Metropolis dynamics of an Ising chain with second-neighbour coupling

Each site of an infinite chain has a spin + or −. A configuration's weight has a factor 1/2 for each pair of equal neighbours and 2 for each equal pair at distance 2. Each site flips at the rate min(1, new weight/old weight). Bound the generator's gap Δ in equilibrium.

All bounds are rounded outwards (lower ones down, upper ones up). The percentage width comes from the printed bounds, as does the factor after “at least”, which is rounded down.

Minus the generator is H = Σhᵢ, where hᵢ flips site i (the dot), and is a projector times the sum g of its two rates:
context | + → − | − → + | g
++·++ ++·−− +−·+− −+·−+ −−·++ −−·−− | 1 | 1 | 2
++·+− −+·++ −+·−− −−·+− | 1 | 1/4 | 5/4
++·−+ +−·++ +−·−− −−·−+ | 1/4 | 1 | 5/4
+−·−+ | 1/16 | 1 | 17/16
−+·+− | 1 | 1/16 | 17/16

Path coupling gives Δ ≥ κ if a one-site difference between two copies always heals faster, by κ, than it spreads. It spreads to a neighbour at the difference of that neighbour's two flip rates. The worst contexts, one for each net rate:
context | healing rate | spreading rates at offsets −2,−1,1,2 | net
+++−·−+−+ | 17/16 | 3/4, 3/4, 3/16, 3/16 | −13/16
++++·+−−− | 5/4 | 0, 3/4, 3/4, 3/4 | −1
+++−·−++− | 17/16 | 3/4, 3/4, 3/4, 0 | −19/16
+++−·−+−− | 17/16 | 3/4, 3/4, 3/16, 3/4 | −11/8
+++−·−+++ | 17/16 | 3/4, 3/4, 3/4, 3/4 | −31/16
So it fails.

On 2 free sites (in parentheses) between fixed ones, the nonzero blocks of H are
++(++,+−,−+,−−)++ (and 3 more with this spectrum): [[8,−4,−4,0], [−4,5,0,−1], [−4,0,5,−1], [0,−4,−4,8]]/4, eigenvalues 0, 5/4, 2, 13/4
++(++,+−,−+,−−)+− (and 5 more with this spectrum): [[8,−4,−4,0], [−1,2,0,−1], [−4,0,8,−4], [0,−4,−4,8]]/4, eigenvalues 0, 1, 2, 7/2
++(++,+−,−+,−−)−+ (and 3 more with this spectrum): [[20,−4,−16,0], [−16,32,0,−16], [−4,0,5,−1], [0,−16,−16,32]]/16, characteristic polynomial x(64x³ − 356x² + 581x − 286), eigenvalues 0, 0.956, 1.51, 3.10
+−(++,+−,−+,−−)+− (and 1 more with this spectrum): [[20,−16,−4,0], [−1,2,0,−1], [−16,0,32,−16], [0,−16,−4,20]]/16, characteristic polynomial x(4x − 5)(32x² − 108x + 73), eigenvalues 0, (27 − √145)/16, 5/4, (27 + √145)/16

On 3 free sites, the slowest blocks of H are
++(+++,++−,+−+,+−−,−++,−+−,−−+,−−−)++ (and 5 more with this spectrum): [[48,−16,−16,0,−16,0,0,0], [−16,36,0,−4,0,−16,0,0], [−16,0,24,−4,0,0,−4,0], [0,−16,−16,48,0,0,0,−16], [−16,0,0,0,36,−16,−4,0], [0,−4,0,0,−4,9,0,−1], [0,0,−16,0,−16,0,48,−16], [0,0,0,−16,0,−16,−16,48]]/16, characteristic polynomial x(x − 2)(4x − 13)(128x⁵ − 1704x⁴ + 8318x³ − 18285x² + 17870x − 5985), eigenvalues 0, 0.687, 1.71, 2, 2.03, …
++(+++,++−,+−+,+−−,−++,−+−,−−+,−−−)−− (and 1 more with this spectrum): [[12,−4,−4,0,−4,0,0,0], [−4,12,0,−4,0,−4,0,0], [−1,0,3,−1,0,0,−1,0], [0,−4,−4,12,0,0,0,−4], [−4,0,0,0,12,−4,−4,0], [0,−1,0,0,−1,3,0,−1], [0,0,−4,0,−4,0,12,−4], [0,0,0,−4,0,−4,−4,12]]/4, characteristic polynomial x(4x − 7)(x − 2)²(x − 4)²(4x² − 23x + 12), eigenvalues 0, (23 − √337)/8, 7/4, 2 (×2), 4 (×2), …

The transfer matrix on ++, +−, −+, −− is [[2,2,0,0], [0,0,4,1], [1,4,0,0], [0,0,2,2]]/2. From (2x² + 2x − 3)(2x² − 6x + 3) = 0 its top eigenvalue is (3 + √3)/2, with left vector (1, 2.732, 2.732, 1) and right (1, 1.366, 1.366, 1). Unrounded, these give P(+++) = 0.045, P(++−) = 0.061, P(+−+) = 0.333, P(+−−) = 0.061, P(−++) = 0.061, P(−+−) = 0.333, P(−−+) = 0.061, P(−−−) = 0.045.

Upper bounds. A test function Σₓe^(ikx)uₓ gives Δ ≤ f/S, its Dirichlet form over its variance, per site. Below, [w] is 1 where the string w occurs and 0 elsewhere. For u = spin at k = π, f sums probability × rate × |change|² over one direction of each move that contributes: ++(−→+)++ 0.00798 × 1 × 4; ++(−→+)+− 0.0436 × 1/4 × 4; ++(−→+)− 0.00944 × 1 × 4; −+(−→+)++ 0.0436 × 1/4 × 4; −+(−→+)+− 0.238 × 1/16 × 4; −+(−→+)−+ 0.0298 × 1 × 4; −+(−→+)−− 0.0218 × 1/4 × 4; −(−→+)− 0.0447 × 1 × 4; +−(−→+)+ 0.0352 × 1 × 4; −−(−→+)++ 0.00399 × 1 × 4; −−(−→+)+− 0.0218 × 1/4 × 4. S is the Fourier sum of the covariances at all distances, and both come from unrounded values. The best few distinct bounds from each length of string, with k the best multiple of π/2 or π/3 for each u:
u | mean | covariance at distance 0, 1, … | k | S | f | Δ ≤
spin | 0 | 1.00, −0.577, 0.512 | π | 6.46 | 0.715 | 0.111
[++] | 0.106 | 0.0945, 0.0335, 0.00771 | 0 | 0.188 | 0.268 | 1.43
[+−] | 0.394 | 0.239, −0.156, 0.126 | π | 1.64 | 0.268 | 0.164
[+++] | 0.0447 | 0.0427, 0.0169, 0.00598 | π | 0.02149 | 0.04174 | 1.95
[+−+] | 0.333 | 0.222, −0.111, 0.127 | π | 1.47 | 0.196 | 0.134
[+−+−] | 0.282 | 0.202, −0.0794, 0.122, −0.0794 | π | 1.32 | 0.248 | 0.188
Optimizing u on 3, 4, 5, 7, 9 sites (4, 8, 16, 64, 256 parameters, 0.5 s) gives Δ ≤ 0.1104, 0.1104, 0.1096, 0.1095, 0.1095 at k = π.

Lower bounds. Let εₘ be the least nonzero level of m consecutive terms with the worst fixed boundary. Terms more than 2 apart commute, so their products are ≥ 0, and ‖h‖ ≤ 2. Squaring the block and adding its translates, as Knabe did, then gives Δ ≥ (mεₘ − 2² × 2)/(m − 2), which no length below makes positive. More flexibly, a semidefinite program makes Σᵢⱼhᵢhⱼ/(m − |i − j|) − γΣhᵢ/m + Y⊗1 − 1⊗Y ≥ 0 on the block, where Y acts on the excited states of m − 1 terms, within each class of strings that they connect. Over all translates Y cancels and only distant products are missing, so H² ≥ γH and Δ ≥ γ.
m | largest matrix | εₘ ≥ | that boundary | unknowns in Y | γ | seconds
3 | 8 | 0.5803 | ++…−− | 96 | 0.0545 | 0.08
4 | 16 | 0.4512 | ++…−− | 448 | 0.0984 | 0.1
5 | 32 | 0.3450 | ++…−− | 1920 | 0.1029 | 2
6 | 64 | 0.2933 | ++…++ | 7936 | 0.1065 | 68
7 | 128 | 0.2535 | ++…−− | – | not run | 0.1
8 | 256 | 0.2274 | ++…++ | – | not run | 0.4

What mattered at m = 5. Each version of that inequality is limited by a worst block state (uncertified), whose products at distance 0, 1, … add up to about the best γ, in units of its energy. With Y = 0 it has 14, 20, 32, 20, 14% of its energy on successive terms (averaged over degenerate states), whereas Y forces equal shares.
version | % of its energy in the leading contexts | products by distance | γ
Y = 0 | +−·+−: 9, −+·−+: 9, ++·+−: 9, +−·−−: 9, the rest: 64 | 1.510, −0.852, −0.803, 0.009, 0.005 | none
no products beyond distance 2 | +−·−+: 11, −+·+−: 11, +−·+−: 11, −+·−+: 11, the rest: 56 | 1.4615, −0.6701, −0.7086 | 0.0828
full | +−·+−: 21.7, −+·−+: 21.7, ++·+−: 6.9, +−·−−: 6.9, the rest: 42.8 | 1.618, −0.901, −0.618, 0.003, 0.002 | 0.1029

So 0.1065 ≤ Δ ≤ 0.1095, a width of 2.7% of the upper bound. The level ε₈ exceeds Δ by a factor of at least 2.0.